Ground state of 3 logarithmic charges on the interval (−1, 2) beside 3 fixed charges

3 classical unit charges move on the interval (−1, 2), with the pair energy −ln|x − x′|. Each also has the energy U(x) = −2 ln|x + 1| − 3 ln|x| − 5 ln|x − 2|, from a charge 2 fixed at −1, a charge 3 fixed at 0 and a charge 5 fixed at 2. Find the lowest energy E₀, and how many charges lie on each side of 0.

Bounds, including the cost of any other n, are rounded outwards (lower ones down, upper ones up). Gaps come from the printed bounds.

With the order fixed, and the number n of charges left of 0, every term is convex, so the energy lies above its tangent plane and a stationary point is that sector's minimum. Following Stieltjes, let y = Π(x − x_i). The force on x_i from the other mobile charges is y″/(2y′), and must equal U′ = −2/(x + 1) − 3/x − 5/(x − 2). So (x³ − x² − 2x)y″ + (20x² − 4x − 12)y′ vanishes at all 3 zeros of y, and is a multiple of y. The leading power fixes the factor as 66x + λ, with λ still free.

Moving 66xy to the left leaves a tridiagonal eigenvalue problem for λ:
1 ↦ −66x
x ↦ −46x² − 4x − 12
x² ↦ −24x³ − 10x² − 28x
x³ ↦ −18x³ − 48x²
The leading minors of λ minus this matrix, by the three-term recursion, are
λ
λ² + 4λ − 792
λ³ + 14λ² − 2040λ − 7920
λ⁴ + 32λ³ − 2940λ² − 49248λ + 769824

The last has 4 real roots. Each gives a y with a different n, as isolating its zeros in interval arithmetic shows, so every sector is covered. Σx and E use the unrounded zeros.
λ | Σx | zeros | n | E, at least
−63.15 | −1.881 | −0.841, −0.643, −0.397 | 3 | 0.7475
−25.563 | −0.315 | −0.799, −0.539, 1.022 | 2 | −3.5802
10.267 | 1.178 | −0.723, 0.717, 1.183 | 1 | −4.098346
46.446 | 2.685 | 0.507, 0.891, 1.287 | 0 | −0.8199
Each sector attains its E, so −4.098346 ≤ E₀ ≤ −4.098345, with n = 1. Any other n costs at least 0.51 more. For n = 1, y ≈ x³ − 1.178x² − 0.5245x + 0.6131.

Cluster bounds, for comparison. Averaging over all subsets of m charges, E is 6/(m(m − 1)) times the mean energy of a subset in the weaker field tU, with t = (m − 1)/2. The same equation gives a subset's minimum. The last column is the gap per pair, relative to the unit coupling.
m | t | best positions | minimum | factor | lower bound | gap
2 | 1/2 | −0.72, 1.018 | −1.97205 | 3 | −5.917 | 61%